A ladder of bounds on the lowest ¹Σ⁺, ³Σ⁺ and ³Π levels of BH₃⁶⁺ (line with spacings R, 2R/3 and R, R = 1.25 bohr)

Two electrons move in the continuum around fixed nuclei: B, H(1), H(2) and H(3) lie on a line in that order, with spacings R, 2R/3 and R, where R = 1.25. In atomic units Ĥ = h₁ + h₂ + 1/r₁₂, with h = −∇²/2 − 5/r_B − 1/r_H(1) − 1/r_H(2) − 1/r_H(3). Energies omit the nuclear repulsion, 1/0.8333 + 1/1.25 + 5/1.25 + 1/2.0833 + 5/2.0833 + 5/3.3333 ≈ 10.380. The point group is C∞v, of whose rotations about the z axis only multiples of 45° are used to sort the states. In each of the sectors ¹Σ⁺ (totally symmetric), ³Σ⁺ and ³Π (transforming like x), the levels are E₀ ≤ E₁ ≤ …, with each multiplet counted once. Enclose E₀.

Bounds are rounded outwards (lower ones and ρ down, upper ones up). Percentage gaps come from the printed numbers.

The simplest bound unites the centres. With the hydrogen-like g_A = −∇²/2 − 8/r_A, h = (5/8)g_B + (1/8)g_H(1) + (1/8)g_H(2) + (1/8)g_H(3), so dropping the repulsion and filling each g's shells gives at least −64 for singlets (1s²) and −40 for triplets (1s 2s). The states of h below −2 are counted by the eigenvalues above 1 of its Birman–Schwinger kernel. Expanding that in 1540 Sturmians, with a bound on the rest, shows that eigenvalue number 19 is at most 0.956, so there are only 18: 8×σ + 4×π + δ. Gaussian orbitals |i⟩ approximate those, and 7×σ + 3×π + δ more allow for correlation. Bounds on their residuals prove h ≥ Σ eᵢ|i⟩⟨i| − 2(1 − P), where P projects on all 33. These are the main ones used below, with their radius about the centre of charge, their mean inverse distance from each kind of centre (which shows where they sit) and their e:

orbital | √⟨r²⟩ | ⟨1/r_B⟩ | ⟨1/r_H(1)⟩ | ⟨1/r_H(2)⟩ | ⟨1/r_H(3)⟩ | e
1σ | 0.896 | 5.00 | 0.81 | 0.48 | 0.30 | −14.087
2σ | 0.893 | 1.08 | 1.62 | 0.93 | 0.43 | −5.623
1π | 1.26 | 1.27 | 0.75 | 0.49 | 0.31 | −4.614
3σ | 1.69 | 1.30 | 0.55 | 0.39 | 0.26 | −4.290
4σ | 1.5 | 0.78 | 0.97 | 1.35 | 0.71 | −4.020
2π | 1.7 | 0.65 | 0.76 | 0.69 | 0.44 | −3.026
5σ | 2.1 | 0.57 | 0.86 | 0.71 | 0.79 | −2.948
3π | 2.5 | 0.61 | 0.47 | 0.36 | 0.26 | −2.382
4π | 2.5 | 0.48 | 0.50 | 0.55 | 0.52 | −2.092

¹Σ⁺ has 15·16/2 (σ⊗σ) + 7·8/2 (π⊗π) + 2·3/2 (δ⊗δ) = 151 configurations. ³Σ⁺ has 15·14/2 (σ⊗σ) + 7·6/2 (π⊗π) + 2·1/2 (δ⊗δ) = 127 configurations. ³Π has 15·7 (σ⊗π) + 7·2 (π⊗δ) = 119 configurations. Without repulsion a configuration has its bare energy, the sum of its e. A state with an electron outside P is only known to lie above −14.087 − 2 = −16.087, a ceiling on every bound from these orbitals. Bazley's projection restores part of the repulsion: by Cauchy–Schwarz, 1/r₁₂ is at least the operator that is (Q r₁₂ Q)⁻¹ on a set Q of configurations and 0 elsewhere, so that replacement lowers every level.

Alone in Q, a configuration is lifted by 1/⟨r₁₂⟩, which is less than its true ⟨1/r₁₂⟩, while the others stay at their bare energies. The lowest few are:

sector | configuration | bare | ⟨r₁₂⟩ | bare + 1/⟨r₁₂⟩ | ⟨1/r₁₂⟩
¹Σ⁺ | (1σ)² | −14.087 − 14.087 = −28.174 | 0.4378 | −25.89 | 3.12
¹Σ⁺ | 1σ 2σ | −14.087 − 5.623 = −19.710 | 1.238 | −18.90 | 1.08
¹Σ⁺ | 1σ 3σ | −14.087 − 4.290 = −18.377 | 1.108 | −17.47 | 1.26
¹Σ⁺ | 1σ 4σ | −14.087 − 4.020 = −18.107 | 1.933 | −17.59 | 0.775
³Σ⁺ | 1σ 2σ | −14.087 − 5.623 = −19.710 | 1.268 | −18.92 | 0.941
³Σ⁺ | 1σ 3σ | −14.087 − 4.290 = −18.377 | 1.142 | −17.50 | 1.05
³Σ⁺ | 1σ 4σ | −14.087 − 4.020 = −18.107 | 1.949 | −17.59 | 0.681
³Σ⁺ | 1σ 5σ | −14.087 − 2.948 = −17.035 | 2.363 | −16.61 | 0.561
³Π | 1σ 1π | −14.087 − 4.614 = −18.701 | 1.054 | −17.75 | 1.15
³Π | 1σ 2π | −14.087 − 3.026 = −17.113 | 1.933 | −16.60 | 0.632
³Π | 1σ 3π | −14.087 − 2.382 = −16.469 | 2.149 | −16.00 | 0.586
³Π | 1σ 4π | −14.087 − 2.092 = −16.179 | 2.732 | −15.81 | 0.468

With Q made of all configurations of the lowest orbitals (26 s in all), each sector's first two levels are bounded as follows:

orbitals | size of Q in ¹Σ⁺ | E₀ ≥ | E₁ ≥ | size of Q in ³Σ⁺ | E₀ ≥ | E₁ ≥ | size of Q in ³Π | E₀ ≥ | E₁ ≥
1 | 1 | −25.891 | −19.710 | 0 | −19.710 | −18.377 | 0 | −18.701 | −17.113
2 | 3 | −25.869 | −18.889 | 1 | −18.922 | −18.377 | 0 | −18.701 | −17.113
4 | 4 | −25.864 | −18.887 | 1 | −18.922 | −18.377 | 2 | −17.752 | −17.113
5 | 7 | −25.826 | −18.884 | 3 | −18.917 | −18.107 | 3 | −17.747 | −17.113
8 | 13 | −25.809 | −18.846 | 7 | −18.885 | −17.543 | 8 | −17.733 | −16.572
12 | 25 | −25.799 | −18.831 | 16 | −18.874 | −17.517 | 14 | −17.732 | −16.572
18 | 47 | −25.787 | −18.828 | 34 | −18.872 | −17.511 | 36 | −17.708 | −16.557
25 | 84 | −25.709 | −18.805 | 66 | −18.855 | −17.483 | 65 | −17.668 | −16.544
33 | 151 | −25.414 | −18.768 | 127 | −18.837 | −17.466 | 119 | −17.638 | −16.522

For a normalized ψ of K symmetrized correlated Gaussians, λ = ⟨Ĥ⟩ is an upper bound and r = (Ĥ − λ)ψ is the residual. If λ < ρ ≤ E₁, then (Ĥ − E₀)(Ĥ − ρ) ≥ 0, which gives Temple's E₀ ≥ λ − ‖r‖²/(ρ − λ). Even with half its kinetic energy, h is certified to stay above −30. So with T the electrons' kinetic energy and any s > 0, Ĥ + c ≥ (T + s)/2 for c = 60 + s/2. Dividing the product by Ĥ + c discounts the residual's short wavelengths, and gives the weighted bound E₀ ≥ λ − μ(ρ + c)/(ρ − λ) for a certified μ ≥ 2⟨r|(T + s)⁻¹|r⟩. Both norms are rounded up far enough to cover the rounding of λ.

¹Σ⁺ has ρ = −18.768, s = 20 and c = 70:

K | λ | ‖r‖² | μ | Temple's bound | weighted bound | seconds
2 | −24.672 | 299 | 1.10 | −75.4 | −34.218 | 0.1
4 | −25.081 | 187 | 0.261 | −54.8 | −27.200 | 0.2
8 | −25.187 | 97.8 | 0.0339 | −40.5 | −25.458 | 0.4
16 | −25.1997 | 42.9 | 0.00369 | −31.87 | −25.2291 | 1
32 | −25.20119 | 13.7 | 0.000298 | −27.34 | −25.20357 | 2.2
64 | −25.201307 | 5.17 | 1.79×10⁻⁵ | −26.005 | −25.201450 | 6.2
128 | −25.2013137 | 2.90 | 1.73×10⁻⁶ | −25.653 | −25.2013275 | 19

In the last row ρ − λ = 6.4333137, so the weighted bound subtracts 1.73×10⁻⁶·51.232/6.4333137 ≤ 0.0000138.

³Σ⁺ has ρ = −17.466, s = 20 and c = 70:

K | λ | ‖r‖² | μ | Temple's bound | weighted bound | seconds
4 | −18.632 | 87.2 | 0.125 | −93.5 | −24.264 | 0.2
8 | −18.744 | 90.9 | 0.117 | −89.9 | −23.554 | 0.5
16 | −18.804 | 47.2 | 0.0349 | −54.1 | −20.175 | 1.1
32 | −18.823 | 29.3 | 0.00656 | −40.5 | −19.077 | 2.2
64 | −18.8267 | 12.5 | 0.000744 | −28.02 | −18.8555 | 5.8
128 | −18.82704 | 4.43 | 5.59×10⁻⁵ | −22.09 | −18.82920 | 17
256 | −18.827066 | 2.46 | 7.69×10⁻⁶ | −20.64 | −18.827363 | 61

In the last row ρ − λ = 1.361066, so the weighted bound subtracts 7.69×10⁻⁶·52.534/1.361066 ≤ 0.000297.

³Π has ρ = −16.522, s = 20 and c = 70 (its Gaussians also reach ³Φ, which Bazley's bound puts above −16.087):

K | λ | ‖r‖² | μ | Temple's bound | weighted bound | seconds
4 | −17.478 | 128 | 0.230 | −151.4 | −30.345 | 0.3
8 | −17.592 | 70.4 | 0.0408 | −83.4 | −19.632 | 0.7
16 | −17.618 | 31.7 | 0.00818 | −46.6 | −18.018 | 1.7
32 | −17.6229 | 16.4 | 0.00115 | −32.6 | −17.6788 | 4.1
64 | −17.6234 | 5.66 | 0.000223 | −22.77 | −17.6343 | 9.7
128 | −17.62353 | 3.86 | 5.15×10⁻⁵ | −21.13 | −17.62604 | 29
256 | −17.623549 | 3.25 | 1.59×10⁻⁵ | −20.58 | −17.624321 | 110

In the last row ρ − λ = 1.101549, so the weighted bound subtracts 1.59×10⁻⁵·53.478/1.101549 ≤ 0.000772.

Here are the lower bounds together. In brackets is each one's gap to the best upper bound, relative to the ionization energy (the ion's ground energy, from a separate trial function, less this level's upper bound: −14.084 + 25.201 = 11.117 for ¹Σ⁺, −14.084 + 18.827 = 4.743 for ³Σ⁺, −14.084 + 17.623 = 3.539 for ³Π).

method | ¹Σ⁺ | ³Σ⁺ | ³Π
united centres | −64 (349%) | −40 (446%) | −40 (632%)
bare | −28.174 (27%) | −19.710 (19%) | −18.701 (30%)
Bazley, one configuration | −25.891 (6.2%) | −18.922 (2.0%) | −17.753 (3.7%)
Bazley, 33 orbitals | −25.414 (1.9%) | −18.837 (0.21%) | −17.638 (0.41%)
Temple | −25.653 (4.1%) | −20.64 (38%) | −20.58 (84%)
weighted | −25.2013275 (0.00012%) | −18.827363 (0.0063%) | −17.624321 (0.022%)
E₀ ∈ | [−25.2013275, −25.2013137] | [−18.827363, −18.827066] | [−17.624321, −17.623549]

³Σ⁺ − ¹Σ⁺ is in [6.3739507, 6.3742615], and the first row whose bound on ³Σ⁺ proves that order is "bare". ³Π − ¹Σ⁺ is in [7.5769927, 7.5777785], and the first row whose bound on ³Π proves that order is "bare". Adding 10.38 for the centres puts ¹Σ⁺ above −14.822, at least 7.150 above separated ground-state B³⁺ + H⁺ + H⁺ + H⁺ (at most −(5 − 5/16)² ≤ −21.972, by a screened 1s² trial function). Adding 10.38 for the centres puts ³Σ⁺ above −8.448, at least 4.552 above separated ground-state B⁴⁺ + H + H⁺ + H⁺ (−25/2 − 1/2 = −13). The lowest triplet is ³Σ⁺, as the same methods give ³Π ≥ −17.624321, ³Δ ≥ −16.104 and at least −16.087 in every other sector. The last trial functions have these means, which are not bounds (Σ runs over the electrons, and equivalent centres are averaged):

state | kinetic energy | r₁₂ | 1/r₁₂ | Σ1/r_B | Σ1/r_H(1) | Σ1/r_H(2) | Σ1/r_H(3)
¹Σ⁺ | 21.998 | 0.483 | 2.811 | 9.366 | 1.615 | 0.965 | 0.602
³Σ⁺ | 14.615 | 1.44 | 0.817 | 5.898 | 2.435 | 1.554 | 0.780
³Π | 14.790 | 1.22 | 0.998 | 6.051 | 1.553 | 0.987 | 0.618